Weighted clusters for the spin-1/2 Heisenberg model on the square-kagome lattice with centred triangles, J = (1, 1, 1, 1)

Spins 1/2 sit on the infinite square-kagome lattice with centred triangles. Its 2D cell has ten sites (A1, A2, B1 to B4, C1 to C4), and B3(0,−1) is B3 shifted by (0,−1) cells. Each cell's 24 bonds form four symmetry classes:
class 1, J₁ = 1: A1–B1, A1–B2, A1–B3(0,−1), A1–B4(0,−1), A2–B1(1,0), A2–B2, A2–B3, A2–B4(1,0) (making a connected net)
class 2, J₂ = 1: B1–B2, B1–B4, B2–B3, B3–B4 (making squares)
class 3, J₃ = 1: A1–C1, A1–C2(0,−1), A2–C3(1,0), A2–C4 (spokes, making three-site paths)
class 4, J₄ = 1: B1–C1, B1–C3, B2–C1, B2–C4, B3–C2, B3–C4, B4–C2, B4–C3 (spokes, making octagons)
H = Σ J Sᵢ·Sⱼ counts each bond once, with ħ = 1. Bound the ground-state energy per site, e.

Bounds are rounded outwards (lower ones down, upper ones up), and a tiny safety margin can shift even round values. Unless stated otherwise, gaps and percentages come from the printed numbers.

Let c₁, c₂, c₃, c₄ be the means of ⟨S·S⟩ over each class. Then e = 0.8 c₁ + 0.4 c₂ + 0.4 c₃ + 0.8 c₄. Adding angular momenta shows 2c₁ + c₂ ≥ −3/4 on a triangle (A1, B1, B2), c₁ + c₃ + c₄ ≥ −3/4 on a triangle (A1, B1, C1) and c₂ + 2c₄ ≥ −3/4 on a triangle (B1, B2, C1). Multiplying by 0.2, 0.4 and 0.2 and summing gives e ≥ −0.6000.

Any state bounds e from above. These repeat a unit along the given cell vectors, perhaps with commuting or disjoint gates on top, so that interval arithmetic can evaluate them on the infinite lattice.
optimized unit | repeated by | e ≤
ten unentangled spins | (1,0) (0,1) | −0.2 + 10⁻⁶
ten spins with 24 commuting gates exp(−iθSᶻSᶻ), one a bond, in local axes | (1,0) (0,1) | −0.3785
one 10-site cluster | (1,0) (0,1) | −0.3941
one 11-site and one 9-site cluster joined by four 4-site gates | (1,1) (1,−1) | −0.4168

For Anderson's cluster bound, spread one cell's total couplings, 8 for c₁, 4 for c₂, 4 for c₃ and 8 for c₄, over the matching terms in a cluster, to make an operator W. Averaged over its symmetry copies, ⟨W⟩ = 10e in the ground state, so e ≥ λ/10 for its lowest eigenvalue λ. The weights can be tuned, and other terms added with weights that cancel over equivalent places, since neither changes that average. These are six of 48 clusters tried with tuned weights, each the best trade-off of bound and simplicity in its size range, except IV, picked as a weaker contrast:
I, A1 with five of its six neighbours: A1, C1, B1, B2, C2(0,−1), B3(0,−1)
II, A1 with its six neighbours: A1, C1, C2(0,−1), B1, B2, B3(0,−1), B4(0,−1)
III, C1 with its three neighbours and seven further sites: C1, A1, C2(0,−1), B1, B2, B3, B4, C3, C4, A2, A2(−1,0)
IV, a class-2 square with its eight neighbours: B1, B2, B3, B4, C1, C2, C3, C4, A1, A2, A1(0,1), A2(−1,0)
V, C1 with its three neighbours and nine further sites: C1, A1, C2(0,−1), B1, B2, B3, B4, C3, C4, A2, A2(−1,0), B3(0,−1), B4(0,−1)
VI, a class-2 square with its eight neighbours and four further sites: B1, B2, B3, B4, C1, C2, C3, C4, A1, A2, A1(0,1), A2(−1,0), C1(0,1), C2(0,−1), C3(1,0), C4(−1,0)

The table has certified lower bounds on e, with the number of free weights in brackets. The gap is from a row's best bound to the best trial state's energy, relative to that energy's magnitude, 0.4168.
cluster | sites | bonds by class | equal weights | tuned weights | added pair terms | added four-site terms | gap | seconds
I | 6 | 3+1+2+3 | −0.6536 | −0.5483 (5) | −0.5449 (7) | −0.5236 (22) | 26% | <0.1
II | 7 | 4+2+2+4 | −0.5001 | none free | none free | none free | 20% | <0.1
III | 11 | 6+4+4+6 | −0.5822 | −0.4771 (8) | −0.4769 (13) | −0.4760 (140) | 14% | 15
IV | 12 | 8+4+4+8 | −0.5001 | none free | none free | none free | 20% | 0.2
V | 13 | 8+5+4+8 | −0.5226 | −0.4559 (11) | −0.4553 (17) | not run | 9.2% | 3
VI | 16 | 8+4+8+8 | −0.5575 | −0.4668 (1) | none free | not run | 12% | 14
On V, tuned weights close 63% of the gap from −0.5226 and added pair terms 0.57%. The 11 sites of III beat the 12 of IV by 0.0241.

Number the sites of V from 1 to 13. Each row's terms share its weight evenly.
for | terms | equal weight | mean in a ground state of that W | tuned weight
c₁ | 2–4, 2–5 | 2 | −0.089 | 4.021
c₁ | 2–12, 2–13 | 2 | −0.432 | 1.792
c₁ | 4–11, 5–10 | 2 | −0.439 | 1.813
c₁ | 6–10, 7–11 | 2 | −0.477 | 0.374
c₂ | 4–5 | 0.8 | −0.064 | 2
c₂ | 4–7, 5–6 | 1.6 | 0.212 | 1.803
c₂ | 6–7 | 0.8 | −0.182 | 0.01
c₂ | 12–13 | 0.8 | 0.250 | 0.187
c₃ | 1–2 | 1 | −0.190 | 1.992
c₃ | 2–3 | 1 | 0.216 | 1.211
c₃ | 8–11, 9–10 | 2 | 0.250 | 0.797
c₄ | 1–4, 1–5 | 2 | −0.195 | 3.983
c₄ | 3–12, 3–13 | 2 | −0.500 | 0.77
c₄ | 4–8, 5–9 | 2 | −0.439 | 2.457
c₄ | 6–9, 7–8 | 2 | −0.477 | 0.79
Equal weights let c₁ be −0.477 on 6–10 but −0.089 on the equivalent 2–4. Tuning gives these two terms the weights 0.19 and 2.0, and both means become −0.153 in a mixture of the tuned W's lowest states. For total Sᶻ = 1/2, 3/2, 5/2, 7/2, 9/2, W's lowest levels are −4.5590, −4.5324, −4.4816, −4.3869, −3.0111, and no other sector goes below the least of them. With these rounded weights, interval Cholesky factorization proves W ≥ −4.5591, so e ≥ −0.4560. The table's −0.4559 comes from a separate certificate, with the weights tuned to seven decimals.

That optimum still tells apart operators that the lattice makes equivalent. Added terms equalize the sets (a), (b) and (c) in turn, each the best of up to four tried, using five of the six further free weights.
set | added terms | mean just before its turn | weight
(a) | S·S on 1–12, 1–13 | 0.025 | −0.232
(a) | S·S on 3–4, 3–5 | 0.041 | 0.232
(b) | S·S on 2–6, 2–7 | 0.034 | −0.083
(b) | S·S on 4–10, 5–11 | 0.034 | 0.104
(b) | S·S on 6–11, 7–10 | −0.028 | −0.021
(c) | S·S on 1–6, 1–7 | 0.019 | −0.12
(c) | S·S on 4–9, 5–8 | 0.044 | 0.116
(c) | S·S on 6–8, 7–9 | 0.012 | 0.004
The 15 earlier weights are now 4.068, 1.688, 1.882, 0.362, 2.053, 1.771, 0.004, 0.172, 1.96, 1.244, 0.796, 3.968, 0.77, 2.494, 0.768. With this rounding, W ≥ −4.5547, so e ≥ −0.4555, a gain of 0.0005. With unrounded weights, the three steps bring 28.6%, 28.8% and 42.6% of the gain. The table's −0.4553 comes from a separate certificate, with all 17 free weights tuned to seven decimals.

The best lower bound is the table's entry for V with added pair terms, whose certificate isn't printed. So −0.4553 ≤ e ≤ −0.4168, which is 0.2168 to 0.2553 below the unentangled state's −0.2. Diagonalizing 20 sites with periods (1,1) (1,−1) gives an uncertified −0.4344.
uncertified mean | optimum of cluster V | best trial state | difference × coefficient in e
c₁ | −0.1548 | −0.0597 | 0.0761
c₂ | −0.1483 | −0.2496 | −0.0405
c₃ | −0.2229 | −0.3358 | −0.0452
c₄ | −0.2287 | −0.1687 | 0.0480
The last column adds up to 0.0384, which differs from cluster V's gap of 0.0385 owing to rounding.

Retuning cluster V, without added terms, at other values of J₂ gives these bounds, beside its uncertified means:
J₂ | e ≥ | c₁ | c₂ | c₃ | c₄
0.25 | −0.4751 | −0.29 | 0.15 | 0.03 | −0.34
0.5 | −0.4615 | −0.26 | 0.11 | −0.01 | −0.34
0.75 | −0.4530 | −0.23 | 0.05 | −0.07 | −0.32
1.25 | −0.4837 | −0.06 | −0.37 | −0.41 | −0.11
1.5 | −0.5249 | −0.03 | −0.44 | −0.45 | −0.07
2 | −0.6169 | −0.02 | −0.47 | −0.48 | −0.04
Used as a trial state at another J₂, the original ground state has energy e + (0.4 c₂)(J₂ − 1), which can't be below that row's bound. Since e ≤ −0.4168, J₂ = 2 gives c₂ ≥ (−0.6169 + 0.4168)/0.4 ≥ −0.501 and J₂ = 0.25 gives c₂ ≤ (−0.4751 + 0.4168)/(−0.3) ≤ 0.195.